Casimir bounds for spins 2 on a 9-site fragment of the face-centred cubic lattice

All 9 sites have spin s = 2. H = Σ J Sᵢ·Sⱼ over 13 bonds:
J = 4 on 1–2, 2–3, 2–5, 2–6, 3–6, 4–7, 5–7, 7–8, 7–9, 8–9
J = 1 on 1–4, 1–5, 4–5
Bound E₀, the lowest of its 1,953,125 energies, by splitting H into solvable pieces.

Bounds are rounded outwards (lower ones down, upper ones up). Gaps, the slack and its shares come from the printed numbers.

If H is a sum of pieces, E₀ is at least the sum of their lowest eigenvalues. S(A) sums the spins on the sites A, so S(A)² = Σ s(s+1) + 2Σ Sᵢ·Sⱼ. Two such spins of sizes a and b, coupled to c (written a ⊗ b → c), have S(A)·S(B) = [c(c+1) − a(a+1) − b(b+1)]/2. Images are under the 8 symmetries generated by (8 9), (3 6) and (1 4)(2 7)(3 8)(6 9).

Minimizing each bond, E₀ ≥ −10×4×2×(2 + 1) − 3×2×(2 + 1) = −258. That would need S₂·S(1,3,5,6) = −4×6 = −24, below its minimum −18.

A star is a site with some of its neighbours. A linear program shares the couplings among stars:
  3.5 S₂·S(1,3,5,6) ≥ −3.5×2×(8 + 1) = −63; likewise S₇·S(4,5,8,9)
  0.5 S₅·S(1,2,4,7) ≥ −0.5×2×(8 + 1) = −9
  0.5 S₁·S(2,4,5) ≥ −0.5×2×(6 + 1) = −7; likewise S₄·S(1,5,7)
  0.5 S₃·S(2,6) ≥ −0.5×2×(4 + 1) = −5; likewise S₆·S(2,3), S₈·S(7,9) and S₉·S(7,8)
  3 S₃·S₆ ≥ −3×2×(2 + 1) = −18; likewise S₈·S₉
Pairs in several pieces get their full J: 3.5 + 0.5 = 4 on 1–2, 2–3, 2–5; 2×0.5 = 1 on 1–4, 1–5; 3 + 2×0.5 = 4 on 3–6 (and pairs equivalent by symmetry). So E₀ ≥ −2×63 − 9 − 2×7 − 4×5 − 2×18 = −205. No weights do better: ⟨Sᵢ·Sⱼ⟩ = −5 on 1–2, 1–4, 2–5, 4–7, 5–7; −4 on 1–5, 2–3, 2–6, 4–5, 7–8, 7–9; −6 on 3–6, 8–9 obeys all such inequalities at this energy. But it makes S(1,2,5)² = 18 + 2×(−2×5 − 4) = −10, below its minimum 0.

Adding triangles:
  0.5 S₁·S(2,4) ≥ −0.5×2×(4 + 1) = −5; likewise S₄·S(1,7)
  0.5 S(1,2,5)² ≥ 0; likewise S(4,5,7)²
  2.5 S₂·S(1,5) ≥ −2.5×2×(4 + 1) = −25; likewise S₇·S(4,5)
  2 S(2,3,6)² ≥ 0; likewise S(7,8,9)²
  0.5 S₅·S(2,7) ≥ −0.5×2×(4 + 1) = −5
Pairs in several pieces get their full J: 2.5 + 1 + 0.5 = 4 on 1–2, 2–5; 2×0.5 = 1 on 1–4 (and pairs equivalent by symmetry). Subtract the squares' s(s+1) terms, 15×6 = 90. So E₀ ≥ −2×5 − 2×25 − 5 − 90 = −155. Bicliques such as S(1,5)·S(2,4) gain nothing.

S(A)², S(B)² and S(A)·S(B) commute, so mixed pieces are solvable too, bonded or not:
  4 S₂·S(1,3,5,6) + 0.75 S(1,3,5,6)² is least at 2 ⊗ 5 → 3: 4×(−12) + 0.75×30 = −25.5 [2 images]
  −1.5 S(1,5)·S(3,6) + 0.225 S(1,5)² + 1.25 S(3,6)² is least at 4 ⊗ 2 → 6: −1.5×8 + 0.225×20 + 1.25×6 = 0 [2 images]
  −0.95 S₅·S(1,4) + 0.5 S(1,4)² is least at 2 ⊗ 1 → 3: −0.95×2 + 0.5×2 = −0.9
Pairs in several pieces get their full J: 1.5 − 1.5 = 0 on 1–3, 3–5; 1.5 + 0.45 − 0.95 = 1 on 1–5; 2.5 + 1.5 = 4 on 3–6 (and pairs equivalent by symmetry). Subtract the squares' s(s+1) terms, 12.9×6 = 77.4. So E₀ ≥ −2×25.5 − 0.9 − 77.4 = −129.3.

Any state's mean energy bounds E₀ from above. A collinear state with 2, 7 down frustrates 1–4, 1–5, 3–6, 4–5, 8–9 and gives −8×16 + 3×4 + 2×16 = −84. In a coupled state Sᵢ acts as gᵢS(A) (projection theorem), with g = 1 at first. Joining A to B adds the energy K times the product S(A)·S(B), where K = Σ J gᵢgⱼ over the bonds between them:
  Align S(1,5) to 4: g = 1/2, inner bonds 1×4 = 4.
  S₈ with S₉, 2 ⊗ 2 → 2: product (6 − 6 − 6)/2 = −3, K = 4, energy −12; g scales by 1/2 and 1/2.
  S₃ with S₆, 2 ⊗ 2 → 1: product (2 − 6 − 6)/2 = −5, K = 4, energy −20; g scales by 1/2 and 1/2.
  S(1,5) with S(3,6), 4 ⊗ 1 → 5: product (30 − 20 − 2)/2 = 4, K = 0, energy 0; g scales by (20 + 4)/30 = 4/5 and 1/5.
  S₄ with S(8,9), 2 ⊗ 2 → 4: product (20 − 6 − 6)/2 = 4, K = 0, energy 0; g scales by 1/2 and 1/2.
  S(1,3,5,6) with S₂, 5 ⊗ 2 → 3: product (12 − 30 − 6)/2 = −12, K = 2×4×(2/5) + 2×4×(1/10) = 4, energy −48; g scales by (30 − 12)/12 = 3/2 and −1/2.
  S(1,2,3,5,6) with S(4,8,9), 3 ⊗ 4 → 7: product (56 − 12 − 20)/2 = 12, K = 2×1×(1/2)×(3/5) = 0.6, energy 7.2; g scales by (12 + 12)/56 = 3/7 and 4/7.
  S(1…6,8,9) with S₇, 7 ⊗ 2 → 5: product (30 − 56 − 6)/2 = −16, K = 4×(2/7) + 4×(9/35) + 2×4×(1/7) = 116/35, energy −1856/35.
So E₀ ≤ 4 − 12 − 20 − 48 + 7.2 − 1856/35 = −4264/35, with S = 5.

method | certified E₀ | relative gap to −125.85
13 bonds | ≥ −258.00 | 105%
+ 45 stars | ≥ −205.00 | 63%
+ 5 triangles | ≥ −155.00 | 23%
+ 2 bicliques | ≥ −155.00 | 23%
5 pieces as above | ≥ −129.30 | 2.7%
best mixed pieces found (0.1 s) | ≥ −129.29 | 2.7%
SDP, ⟨O†O⟩ ≥ 0 for O linear in the spins (13 moments, <0.1 s) | ≥ −152.35 | 21%
SDP, O quadratic (181 moments, <0.1 s) | ≥ −128.17 | 1.8%
collinear | ≤ −84.00 | 33%
coupled | ≤ −121.82 | 3.2%
matrix-product state (76 multiplets kept, S = 4, 2 s) | ≤ −125.85 | 0

Uncertified ⟨Sᵢ·Sⱼ⟩, averaged over images, in the matrix-product state (coupled state in brackets): −4.13 (−4.69) on 1–2, −2.77 (3.60) on 1–4, 1.93 (3.80) on 1–5, −2.40 (−1.74) on 2–3, −3.94 (−4.46) on 2–5, −3.00 (−4.00) on 3–6. The last split's slack, −125.85 + 129.3 = 3.45, divides among its pieces by how far their means in that state (from unrounded correlations) exceed their minima:
piece | mean | minimum | share with images
−1.5 S(1,5)·S(3,6) + 0.225 S(1,5)² + 1.25 S(3,6)² | 0.814 | 0 | 47%
4 S₂·S(1,3,5,6) + 0.75 S(1,3,5,6)² | −24.83 | −25.5 | 39%
−0.95 S₅·S(1,4) + 0.5 S(1,4)² | −0.43 | −0.9 | 14%